Delsarte–Yudin and Cohn–Woo three-point bounds for 10 particles on the sphere S⁵ with the Coulomb repulsion 1/r

N = 10 classical particles lie on the unit sphere in ℝ⁶, and r is the chord between two. The energy E sums 1/r over all 45 pairs, and E₀ is its minimum.

Bounds are rounded outwards (lower ones down, upper ones up). The percentages that pairs and triples leave or close come from the printed bounds.

With t = x·y = 1 − r²/2, a pair has f(t) = 1/(2 − 2t)^(1/2). The zonal polynomials of S⁵ are P₁ = t, P₂ = (6t² − 1)/5, P₃ = (8t³ − 3t)/5, P₄ = (80t⁴ − 48t² + 3)/35, … By the addition theorem, each structure factor S_k = 1 + (1/5) Σ_pairs P_k(t) is a sum of squares. For h = Σ c_k P_k,
E = 50 c₀ − 5 h(1) + Σ_pairs (f − h) + 5 Σ_(k≥1) c_k S_k,
so E₀ ≥ 50 c₀ − 5 h(1) if h ≤ f and c₁, c₂, … ≥ 0.

Where should h touch f? The uniform moments are ⟨t^j⟩ = 0, 1/6, 0, … If S₁ to S_m vanished, a particle's 9 partners would have Σ t^j = 10⟨t^j⟩ − 1 = −1, 2/3, −1, … up to j = m. Rule m, the Gauss or Radau quadrature for these sums, puts w partners at each root t of a polynomial. As f's derivatives are nonnegative, its Hermite interpolant there is an h ≤ f. Each has c_k ≥ 0, and proves E₀ ≥ 5 Σ w f. The last column is the rule's own 1 + Σ w P_(m+1)(t), which no real configuration can make negative. All entries are calculated from the unrounded t and w.
m | polynomial | t (w) | f(t) | lower bound | S_(m+1)
1 | 9t + 1 | −1/9 (9) | 0.6708 | 30.186 | −0.67
2 | (t + 1)(24t + 1) | −1 (0.65), −1/24 (8.35) | 0.5000, 0.6928 | 30.5481 | 0.56
At m = 3, 9t² + 15t + 1 has a root outside (−1, 1). Rule 2 has S₄ = 2.3, S₅ = 0.20, S₆ = 1.3, S₇ = 0.46, S₈ = 1.9, and nothing negative up to k = 14, so by duality those degrees add nothing.

For an explicit h of degree 2, round the nodes to −1, 0, 0 (doubled where h is tangent). Calculated unrounded and shown to 5 decimals, f's divided differences are
order 0: 0.5, 0.70711, 0.70711
order 1: 0.20711, 0.35355
order 2: 0.14645
h = 0.5 + 0.20711(t + 1) + 0.14645(t + 1)t
= 0.70711 + 0.35355t + 0.14645t²
= 0.73151 + 0.35355 P₁ + 0.12204 P₂.
Here f − h = (t + 1)t² f⁽³⁾(ξ)/6 ≥ 0, h(1) = 1.2071 and E₀ ≥ 30.540.

Could real particles follow rule 2? Call its shells A, B. The polynomials ℓ_a = Σ ℓ_ak P_k that are 1 on shell a and 0 on the others are −0.0435 − 1.0435 P₁, 1.0435 + 1.0435 P₁. Sums of their products would be uniform averages, so a pair in shell c, at t, would carry 10 Σ ℓ_ak ℓ_bk P_k(t)/n_k − ℓ_a(1)δ_bc − ℓ_b(1)δ_ac triangles with the other sides a and b, where n_k = 1, 6 counts harmonics. The table uses the unrounded t and ℓ.
ab on c | Gram determinant | count
AA on A | −4 | 0.378
AB on A | −1.085 | −0.726
BB on A | −0.007 | 9.074
AA on B | −1.085 | −0.057
AB on B | −0.007 | 0.709
BB on B | 0.995 | 6.639
The count is negative for AB on A and AA on B. The count is positive, although a negative determinant forbids the triangle, for AA on A, BB on A and AB on B.

For three distinct particles x, y, z let u = x·y, v = x·z, p = y·z − uv and q = (1 − u²)(1 − v²). The zonal polynomials of the azimuths about x become Q₀ = 1, Q₁ = p, Q₂ = (5p² − q)/4, Q₃ = (7p³ − 3pq)/4, Q₄ = (21p⁴ − 14p²q + q²)/8, Q₅ = (33p⁵ − 30p³q + 5pq²)/8, … Averaged over triples, M_k[i, j] = 8⟨u^i v^j Q_k⟩ + ⟨u^(i+j) (1 − u²)^k⟩ is positive semidefinite, by the same addition theorem, and the Gram determinant requires q ≥ p². A semidefinite program adds this up to total degree D, and interval arithmetic verifies its bound.
D | moments | nearest shells t (w) with w > 0.06, uncertified | lower bound | seconds
4 | 10 | −1 (0.6), −0.18 (1.3), −0.02 (7.1) | 30.5747 | 0.05
6 | 22 | −0.91 (0.8), −0.11 (2.4), −0.0001 (5.8) | 30.5936 | 0.2
8 | 40 | −1 (0.4), −0.97 (0.1), −0.41 (1.2), −0.003 (7.3) | 30.6114 | 0.1
10 | 66 | −1 (0.5), −0.39 (1.3), 0 (7.2) | no gain | 0.9
12 | 101 | −1 (0.5), −0.39 (1.3), 0 (7.2) | no gain | 1.3

The best of 1000 numerical descents has, numerically, 2 kinds of site (6 + 4). Its pairs lie at t = −1 (×2), −1/2 (×6), 0 (×37), where f = 0.5000, 0.5774, 0.7071. Its verified energy gives 30.6114 ≤ E₀ ≤ 30.6271. Random positions average 34.923, so the correlation energy (the amount that the upper bound saves) is 4.296. Pairs alone leave 1.8% of the correlation energy. Triples close 33.7% of that at D = 4, 57.6% at D = 6, 80.1% at D = 8, 80.1% at D = 10 and 80.1% at D = 12, leaving 0.37%.

At D = 6 the gain over pairs (uncertified) falls to 17% without M₁ and 27% without M₂. It stays above 95% without any one of q ≥ p², M₀ and M₃. At D = 12, S₁ to S₄ are 0, 0.030, 0.68, 2.0 in the relaxed optimum (where 0 means under 10⁻⁴) and 0, 0.040, 0.72, 1.9 in the trial. On the trial, the certificate's slack comes from M₂ (90%) and smaller terms (10%). No pair's slack can exceed the gap, so interval bounds on it show that a ground state has every r in [0.8, 0.98] or [1.1, 2].